Free energy of the spin-½ XXZ model on the square-kagome lattice at T = 4

The infinite square-kagome lattice has sites A to F in each cell (x,y). The bonds are A–B, A–C, A–D, A–F(0,−1), B–C(1,0), B–E, B–F(0,−1), C–D, C–E(−1,0), D–E, D–F, E–F and their translates, where a bare letter means cell 0. Each site has Pauli matrices X, Y, Z, and H is the sum of −XᵢXⱼ − YᵢYⱼ − 2 ZᵢZⱼ over bonds. Bound f = −T ln tr e^(−H/T) per site.

Bounds are rounded outwards (lower ones down, upper ones up). Gaps and their scale Δ come from the printed numbers, and Δ is rounded up.

Cover the lattice with copies of a tile of N sites. The product of their Gibbs states gives Nf ≤ −T ln tr e^(−H_tile/T) + ⟨cut bonds⟩ (Gibbs–Bogoliubov). For a lower bound, put bonds related by H's symmetries in one class, and divide each coupling in the tile by the share of its class that the tiles keep. H is then the mean of that tiling's symmetric images, and as f is concave in H, Nf is at least the scaled tile's free energy.

The tile 1 = A, 2 = B, 3 = C, 4 = D, 5 = E, 6 = F has the trace 2e^(4) + 2e^(2.73) + 2e^(2.21) + 2e^(2.10) + 2e^(1.98) + … ≈ 261.4, and the cut bonds average zero, so f ≤ −3.7107. Scaling 1–3, 3–4, 4–6, 5–6 by 2 makes the trace 2e^(6) + 2e^(4.35) + 2e^(3.40) + 2e^(3.13) + 2e^(3) + … ≈ 1263.8, so f ≥ −4.7613.

These are the bounds from the most compact tiles found, with times that leave out that search.
N | bonds kept | f ≥ | f ≤ | time
6 | 8 of 12 | −4.7613 | −3.7107 | 0.03 s
12 | 18 of 24 | −4.5883 | −3.8485 | 2 s

Now order the sites by y, then x, then letter. Give each a shield, a few earlier sites, and let h be its bonds to earlier sites. By strong subadditivity, f is at least the mean over sites of ⟨h⟩ − T[S(site and shield) − S(shield)]. Each term alone is at least −T ln λmax(R), where R is e^(−h/T) traced over the site.
A has the earlier neighbour F(0,−1), and R = 2.333. Its shield then grows by B(−1,0), E(−1,0), F(1,−1), F(−1,0).
B has the earlier neighbours A, F(0,−1), and R has eigenvalues 2.000, 2.382, 3.224 (×2). Its shield then grows by F(1,−1), B(−1,0), E(−1,0).
C has the earlier neighbours A, E(−1,0), B(−1,0), and R has eigenvalues 2.333 (×4), 2.955 (×2), 4.901 (×2). Its shield then grows by B, F(1,−1).
D has the earlier neighbours C, A, and R has eigenvalues 2.000, 2.382, 3.224 (×2). Its shield then grows by B, F(1,−1), F(−1,0).
E has the earlier neighbours D, B, and R has eigenvalues 2.000, 2.382, 3.224 (×2). Its shield then grows by F(1,−1), F(−1,0), F(2,−1).
F has the earlier neighbours E, D, and R has eigenvalues 2.000, 2.382, 3.224 (×2). Its shield then grows by F(−1,0), F(1,−1), F(−2,0).
So −(2/3) ln(2.333 × 3.224 × 4.901 × 3.224 × 3.224 × 3.224) gives f ≥ −4.75. The Markov entropy decomposition instead minimizes that mean over density matrices that agree wherever their images under H's symmetries overlap, with shields grown to k sites. Its gap to the best tiling's f ≤ −3.8485 is given relative to Δ = 1.52, the most that the best lower bound lets f lie below −T ln 2.
k | unknown averages | f ≥ | gap/Δ | time
1 | 21 | −4.4760 | 41% | 0.5 s
2 | 23 | −4.4503 | 40% | 0.5 s
3 | 77 | −4.3474 | 33% | 0.5 s
4 | 320 | −4.3008 | 30% | 1 s
5 | 1353 | −4.2848 | 29% | 9 s

These are some uncertified averages in the density matrices that attain those bounds, with a dash where none of them holds the sites.
average | k = 1 | k = 2 | k = 5
⟨XX⟩ on A, B | 0.079 | 0.075 | 0.079
⟨ZZ⟩ on A, B | 0.707 | 0.699 | 0.694
⟨XX⟩ on A, C | 0.092 | 0.079 | 0.083
⟨ZZ⟩ on A, C | 0.674 | 0.687 | 0.658
⟨ZZ⟩ on A, B(−1,0) | 0.785 | 0.681 | 0.534
⟨ZZ⟩ on F(0,−1), B(−1,0) | – | 0.921 | 0.494
⟨ZZ⟩ on A, E(−1,0) | 0.785 | 0.848 | 0.532
⟨ZZ⟩ on D, B | 0.907 | 0.915 | 0.630

With translations as the only lattice symmetry, k = 3 gives −4.3642. For comparison, the high-temperature series −T ln 2 − 6T⁻¹ − (8/3)T⁻² + (70/3)T⁻³ is no bound. It is set beside the bounds on f here.
T | k = 3 ≥ | tiles ≤ | series
16 | −11.475 | −11.375 | −11.470
8 | −6.327 | −6.111 | −6.291
4 | −4.348 | −3.848 | −4.075
2 | −4.013 | −3.175 | −2.136
1 | −4.001 | −3.059 | 13.974